The best order of 5 unequal ions in a linear harmonic trap

5 classical particles move on the x axis: 3 of kind A (charge q = 1, trap energy 2x²) and 2 of kind B (charge q = 3, trap energy 0.5x²). A pair at distance r adds qq′/r. Find the order in the ground state, and enclose its energy E₀.

Bounds, including the cost of other orders, are rounded outwards (lower ones down, upper ones up), and the closest rival's energy down and its slack up. Percentages come from the printed bounds.

Clusters first. Write each trap energy as kx²/2. The k total 14, so Lagrange's identity bounds the trap energy below by Σ_pairs kk′r²/28, and each pair can be minimized alone.
pair | number | energy | best r | minimum
AA | 3 | (4/7)r² + 1/r | 0.956 | 1.5683
AB | 6 | (1/7)r² + 3/r | 2.19 | 2.0550
BB | 1 | (1/28)r² + 9/r | 5.013 | 2.6928
So E₀ ≥ 19.72. The sum of a triple's three such pair energies has the minimum (certified as below) AAA 5.249 (×1), AAB 5.852 (×6), BAB 6.832 (×3). Each pair lies in 3 triples, and dividing the total by 3 gives E₀ ≥ 20.28. The 5 clusters of 4, divided by 3, give 20.70.

In a fixed order each pair energy is convex in x′ − x, so it lies above its tangent at trial positions, a constant force qq′/r². The particles then decouple. With G the net force on one from the others, minimizing kx²/2 − Gx gives E ≥ E_trial − Σ (kx − G)²/(2k) for that whole order. Take BAAAB at −2.3, −0.6, 0, 0.6, 2.3. For each later particle, a row gives the distance, the pair energy and the force on that particle.
B₁ | 1.7, 1.765, 1.038 | 2.3, 1.304, 0.567 | 2.9, 1.034, 0.357 | 4.6, 1.957, 0.425
A₂ | 0.6, 1.667, 2.778 | 1.2, 0.833, 0.694 | 2.9, 1.034, 0.357
A₃ | 0.6, 1.667, 2.778 | 2.3, 1.304, 0.567
A₄ | 1.7, 1.765, 1.038
particle | G | kx | slack
B₁ | −2.387 | −2.3 | 0.0038
A₂ | −2.791 | −2.4 | 0.019
A₃ | 0 | 0 | 0
A₄ | 2.791 | 2.4 | 0.019
B₅ | 2.387 | 2.3 | 0.0038
The rows' pair energies sum to 6.06 + 3.534 + 2.971 + 1.765, and the trap adds 6.730. The minimum for BAAAB is therefore in [21.014, 21.061].

trial for BAAAB | lower | upper | gap/E₀
equal spacing 1.2 from −2.4, matched to the equilibrium | 15.5 | 24.7 | 44%
equilibrium rounded to 0.1 | 21.014 | 21.061 | 0.22%
equilibrium rounded to 0.01 | 21.0462 | 21.0477 | 0.0071%
equilibrium rounded to 0.001 | 21.04729220 | 21.04729247 | 1.3×10⁻⁶%
Measured from the final upper bound, the cluster bounds leave 6.3%, 3.6% and 1.7%.

The closest rival, AAABB, taken at −1, −0.4, 0.2, 1.4, 3.2, has the unbalanced forces −0.163, 0.443, 0.256, −0.648, 0.313, so it can't go below its energy less its slack, 25.630 − 0.295 = 25.335. Certifying all 6 orders (up to reflection) at their equilibria, in interval arithmetic, took under 0.01 s.
rank | order | spacings | E, at least
1 | BAAAB | 1.71, 0.63, 0.63, 1.71 | 21.04729238
2 | AAABB | 0.62, 0.59, 1.14, 1.89 | 25.60
3 | ABAAB | 0.76, 0.90, 0.61, 1.75 | 27.61
4 | AABAB | 0.59, 0.81, 0.82, 1.76 | 28.68
5 | ABABA | 0.73, 0.92, 0.92, 0.73 | 35.21
6 | AABBA | 0.57, 0.75, 1.20, 0.69 | 37.34
The first equilibrium's energy is at most 21.04729239. So 21.04729238 ≤ E₀ ≤ 21.04729239, and the ground state is BAAAB. Any inequivalent order costs at least 4.5 more, about 21% of E₀.